Ising model on the 1/5-depleted square lattice, with J₁, J₁′, W₁, W₂ and h

The infinite 1/5-depleted square lattice consists of the integer points (x, y) with x + 2y not divisible by 5, with metric R² = x² + y². Each site has a spin σ = ±1, and H = Σ J σᵢσⱼ + Σ W σᵢσⱼσₖ − Σ h σᵢ, counting each pair once, with couplings labelled by symmetry class. W₁ acts on every image of the right triangle (1,0), (0,1), (1,1) (1 per site). W₂ acts on every image of the right triangle (1,0), (2,0), (1,1) (1 per site).

class | R² | example | pairs per site
1 | 1 | (1,0) to (2,0) | 1
1′ | 1 | (0,1) to (1,1) | 1/2

Bound the ground-state energy per site, E₀, for (J₁, J₁′, W₁, W₂, h) = (4, 3, −1, 1, 10), (4, −3, 1, 1, 11) and (3, 3, 1, −1, 6).

With spatial averages M = ⟨σ⟩, C = ⟨σᵢσⱼ⟩ and T = ⟨σᵢσⱼσₖ⟩, the energy per site is E = J₁C₁ + (1/2)J₁′C₁′ + W₁T₁ + W₂T₂ − hM. An inequality that holds in every state of a small cluster can be averaged over all the cluster's symmetry images. That makes it a linear constraint on these moments in any configuration, periodic or not. Below, a, b, c, … are the values on a cluster's sites, in order, and brackets give the classes of their pairs. Each step adds a constraint that the last optimum violates, and minimizes E again. The steps were picked from a wider search, with the final certificate known.

For (4, 3, −1, 1, 10), E = −10M + 4C₁ + (3/2)C₁′ − T₁ + T₂. Term by term, E ≥ −35/2 at the moments (M, C₁, C₁′, T₁, T₂) = (1, −1, −1, 1, −1).
On the pair a (1,0), b (2,0) [in class 1], L₁ = ⟨(1−a)(1−b)⟩ = 1 − 2M + C₁ ≥ 0. It was −2 at the last optimum; now linear programming gives E ≥ −19/2 at (1, 1, −1, 1, −1).
On (0,1), (1,1) [in class 1′], L₂ = ⟨(1−a)(1−b)⟩ = 1 − 2M + C₁′ ≥ 0. It was −2; now E ≥ −15/2 at (0, −1, −1, 1, −1).
On the right triangle a (1,0), b (0,1), c (1,1) [ac in class 1; abc in T₁], ⟨(1−a)(1−b)(1−c) + (1+a)(1−b)(1+c)⟩ = 2 − 2M + 2C₁ − 2T₁, so L₃ = 1 − M + C₁ − T₁ ≥ 0. It was −1; now E ≥ −13/2 at (1, 1, 1, 1, −1).
On (1,0), (2,0), (1,1) [ab in class 1; abc in T₂], ⟨(1−a)(1+b)(1−c) + (1+a)(1−b)(1−c)⟩ = 2 − 2M − 2C₁ + 2T₂, so L₄ = 1 − M − C₁ + T₂ ≥ 0. It was −2, but (1/3, −1/3, −1/3, 1/3, −1) still reaches −13/2.
On the square a (1,0), b (2,0), c (1,1), d (2,1), add these lines, whose means follow the arrows:
  ab + ac + bd + cd → 4C₁
  2(abc + abd + acd + bcd) → 8T₂
Over 2⁴ states the least sum is −4, so L₅ = 1 + C₁ + 2T₂ ≥ 0. It was −4/3; now E ≥ −6 at (1/2, 0, 0, 1/2, −1/2).
The certificate is E + 6 = (23/8)L₁ + (3/2)L₂ + L₃ + (1/4)L₄ + (3/8)L₅, in which no term is negative. From above, a search of periodic cells suggests σ = −1 only at (0,−1), (−1,0), (1,0), (0,1), with periods (4,−2), (2,4) (16-site cell). Per cell 8 of 16 and 4 of 8 pairs are antiparallel, which matches the optimum, so E₀ = −6.
Relative to the ordering energy (a uniformly random configuration’s energy minus this one’s), 6, the gap went 192%, 58%, 25%, 8.3%, 8.3%, 0, and dropping one constraint reopens it to 92% (L₁), 25% (L₂), 8.3% (L₃), 8.3% (L₄) or 8.3% (L₅). For general couplings the multipliers are (2J₁ − 3J₁′ + 5W₁ − W₂ + 3h)/8 on L₁, J₁′/2 on L₂, −W₁ on L₃, (W₂ + h − 2J₁ − J₁′ − W₁)/4 on L₄ and (2J₁ + J₁′ + W₁ + 3W₂ − h)/8 on L₅. Varying h alone, the proof holds for 9 ≤ h ≤ 13. Below 9 the structure is beaten by σ = −1 only where x + y ≡ 0 mod 2 (8-site cell), with moments (0, −1, −1, 0, 0). Above 13 it is beaten by σ = +1 everywhere, with moments (1, 1, 1, 1, 1).

For (4, −3, 1, 1, 11), E = −11M + 4C₁ − (3/2)C₁′ + T₁ + T₂. With L₁ to L₅, E ≥ −17/2 at (1, 1, 1, −1, 1).
On (1,0), (0,1), (1,1) [bc in class 1′; abc in T₁], ⟨(1−a)(1−b)(1+c) + (1−a)(1+b)(1−c)⟩ = 2 − 2M − 2C₁′ + 2T₁, so L₆ = 1 − M − C₁′ + T₁ ≥ 0. It was −2; now E ≥ −7 at (1/2, 0, 1, 1/2, −1/2).
The certificate is E + 7 = (37/8)L₁ + (3/4)L₄ + (1/8)L₅ + L₆ + (1/2)(1 − C₁′). Take σ = −1 only where 3x + y ≡ 2, 3 mod 10 (8-site cell). Per cell 4 of 8 and 0 of 4 pairs are antiparallel, which matches the optimum, so E₀ = −7.
Relative to the ordering energy, 7, the gap went 21%, 0, and dropping one constraint reopens it to 43% (L₁), 21% (L₄), 2.4% (L₅) or 21% (L₆). For general couplings the multipliers are (2J₁ − 3W₁ − W₂ + 3h)/8 on L₁, (W₂ + h − 2J₁ − W₁)/4 on L₄, (2J₁ + W₁ + 3W₂ − h)/8 on L₅, W₁ on L₆ and (−J₁′ − 2W₁)/2 on (1 − C₁′). Varying h alone, the proof holds for 8 ≤ h ≤ 12. Below 8 the structure is beaten by σ = −1 only where 2x − y ≡ 2, 3 mod 5 (4-site cell), with moments (0, −1, 1, 0, 0). Above 12 it is beaten by σ = +1 everywhere, with moments (1, 1, 1, 1, 1).

For (3, 3, 1, −1, 6), E = −6M + 3C₁ + (3/2)C₁′ + T₁ − T₂. With L₁ to L₆, E ≥ −13/2 at (0, −1, −1, −1, 1).
On the sites of L₄, ⟨(1−a)(1−b)(1−c) + (1+a)(1+b)(1−c)⟩ = 2 − 2M + 2C₁ − 2T₂, so L₇ = 1 − M + C₁ − T₂ ≥ 0. It was −1; now E ≥ −11/2 at (0, −1, −1, −1, 0).
On the sites of L₃, ⟨(1−a)(1+b)(1−c) + (1+a)(1+b)(1+c)⟩ = 2 + 2M + 2C₁ + 2T₁, so L₈ = 1 + M + C₁ + T₁ ≥ 0. It was −1; now E ≥ −29/6 at (1/3, −1/3, −1/3, −1, 1/3).
On a (0,−1), b (1,−1), c (−1,0), d (1,0), e (2,0), f (−1,1), g (0,1), k (1,1), l (2,1), m (−1,2), o (0,2), add:
  −(e + f + k + o) − 2a → −6M
  2ab + de + dk + el + fg + fm + go + kl + mo → 10C₁
  −2(bd + gk) → −4C₁′
  2ac − 2dg → 0, in a further class 2, with R² = 2
  2(abd + bde + cfg + dgk + gko) → 10T₁
  −(del + dkl + fgm + gmo) − 2(dek + fgo) → −8T₂
Over 2¹¹ states the least sum is −14, so L₉ = 7 − 3M + 5C₁ − 2C₁′ + 5T₁ − 4T₂ ≥ 0. It was −4/3; now E ≥ −19/4 at (1/4, −1/2, −1/2, −3/4, 1/4).
The certificate is E + 19/4 = (5/4)L₁ + (13/8)L₂ + (3/4)L₇ + (11/16)L₈ + (1/16)L₉. Take σ = −1 only at (1,0), (3,0), (0,1), (2,1), (1,3), (0,4), with periods (4,−2), (2,4) (16-site cell). Per cell 12 of 16 and 6 of 8 pairs are antiparallel, which matches the optimum, so E₀ = −19/4.
Relative to the ordering energy, 19/4, the gap went 37%, 16%, 1.8%, 0, and dropping one constraint reopens it to 14% (L₁), 37% (L₂), 16% (L₇), 12% (L₈) or 1.8% (L₉). The simpler choice of σ = −1 only where x + y ≡ 0 mod 2 (8-site cell) has moments (0, −1, −1, 0, 0), so the certificate's nonzero term is L₉ = 4, and it lies (1/16)·4 = 1/4 above the lower bound.

The searches whose results were kept took 0.6 s.